Zero-range trimers of three nucleons of total spin and isospin 1/2

Three nucleons of total spin and isospin 1/2 are at rest in the continuum, with orbital angular momentum L = 0. Units are MeV and fm, with ħ²/2m = 20.74. The spin-singlet and spin-triplet pairs have zero-range s-wave forces, which act only while the third particle's wave number q is below Λ = 2.5. The scattering length is a₁ = −5, −10, −23.7, ∞, 20 or 6 for the first, with a₂ = 4.32. Enclose the trimers' energies E = −B.

Bounds and ranges are rounded outwards (lower ends down, upper ends up), with λ and each entry of Schur's maximum rounded up. Percentage excesses come from the printed bounds.

Counting levels. Below the dimer threshold, the number of levels under −B equals the number of eigenvalues above 1 of the Skorniakov–Ter-Martirosian kernel K(q, q′) on 0 < q < Λ (Birman–Schwinger). With k = ħ²/2m, a pair ij and its spectator l have kinetic energy κp² + νq², where κ = kᵢ + kⱼ and ν = kₗ + kᵢkⱼ/κ, and d(q) is the pair's inverse scattering amplitude. Passing a particle k from a pair κ to a pair κ′ contributes w/(π sin φ) times the Legendre function Q₀(z) = artanh(1/z), where sin φ = k/√(κκ′) and w counts the spin-weighted exchanges:
spin-singlet has κ = 41.48 and ν = 31.11, so d₁(q) = √(0.75q² + 0.02411B) − 1/a₁;
spin-triplet has κ = 41.48 and ν = 31.11, so d₂(q) = √(0.75q² + 0.02411B) − 1/a₂;
w = 1/2 and sin φ ≈ 0.5000 give K₁₁ ≈ 0.3183 Q₀[(41.48q² + 41.48q′² + B)/(41.48qq′)]/√(d₁(q) d₁(q′));
w = 3/2 and sin φ ≈ 0.5000 give K₁₂ ≈ 0.9549 Q₀[(41.48q² + 41.48q′² + B)/(41.48qq′)]/√(d₁(q) d₂(q′));
w = 1/2 and sin φ ≈ 0.5000 give K₂₂ ≈ 0.3183 Q₀[(41.48q² + 41.48q′² + B)/(41.48qq′)]/√(d₂(q) d₂(q′)).
K is symmetric. These decimals are rounded, and everything is calculated from the unrounded κ, ν and sin φ.

Scale invariance. At B = 1/a = 0 and without the cut-off, each block multiplies q^(is − 1/2) by 2w sinh(φs)/[s sin 2φ cosh(πs/2)]. At s = 0 these form the matrix [0.6046, 1.8138; 1.8138, 0.6046], whose top eigenvalue is at most λ = 2.419. It falls to 1 at s₀ ∈ [1.00623, 1.00624], so when every a is infinite there is an Efimov tower, with energy ratios tending to exp(2π/s₀) ≈ 515. Since Q₀ is positive and falls as B grows, Schur's test rules out levels below −B if d(q) ≥ λq√(ν/κ) for all q < Λ. Take a₁ = −23.7, where the threshold is at B ≈ 2.223. The worst q is Λ, so B ≤ max of κ(λΛ√(ν/κ) + 1/a)² − νΛ², that is of 926 and 1047.

Sharper tests. A trace of K² or K⁴ below 1 also excludes levels. For two-sided bounds, K is interpolated at n Gauss points on each of about 5 panels (more at shallower depths). Analyticity bounds the error in the Hilbert–Schmidt norm by a δ ∝ 3⁻ⁿ, and no eigenvalue moves by more. For the lowest level:
test | B ≥ | B ≤ | its excess over the best lower bound | time
Schur's test | – | 1047 | 8165% | <0.01 s
tr K² < 1 | – | 18.2 | 44% | 0.07 s
tr K⁴ < 1 | – | 13.3 | 5.0% | 0.06 s
n = 7, δ ≈ 0.062 | 7.9 | 17 | 34% | 0.1 s
n = 10, δ ≈ 0.0023 | 12.5 | 12.8 | 1.0% | 0.1 s
n = 14, δ ≈ 2.8×10⁻⁵ | 12.666 | 12.670 | 0.018% | 0.1 s
n = 19, δ ≈ 1.2×10⁻⁷ | 12.66777 | 12.66781 | 0.00032% | 0.2 s
At that level K's largest eigenvalues in size are about 1.000, −0.496, 0.175, −0.087 and 0.030; all but the 1 are slack in the traces. The leading eigenvector is 48% spin-singlet and 52% spin-triplet. As the depth below threshold shrinks, the three highest eigenvalues rise (uncertified; the trace runs over all, unrounded):
depth | first | second | third | tr K²
1000 | 0.0417 | 0.00015 | 6.7×10⁻⁷ | 0.002178
100 | 0.3796 | 0.0204 | 0.00123 | 0.1805
10 | 1.011 | 0.1794 | 0.0313 | 1.316
1 | 1.510 | 0.4216 | 0.1055 | 3.044
0.1 | 1.788 | 0.5698 | 0.1542 | 4.285
0.001 | 1.954 | 0.6507 | 0.1790 | 5.074

The spectrum, with n = 19 (14 for the last column) and up to five levels. Depths are measured from the threshold.
a₁ | threshold B | depths of the levels | any other is shallower than
−5 | 2.223 | [8.108, 8.109] | 0.0002
−10 | 2.223 | [9.522, 9.523] | 0.0002
−23.7 | 2.223 | [10.44, 10.45] | 0.0002
∞ | 2.223 | [11.17, 11.18] | 0.0002
20 | 2.223 | [12.09, 12.10] | 0.0002
6 | 2.223 | [14.54, 14.55] | 0.0002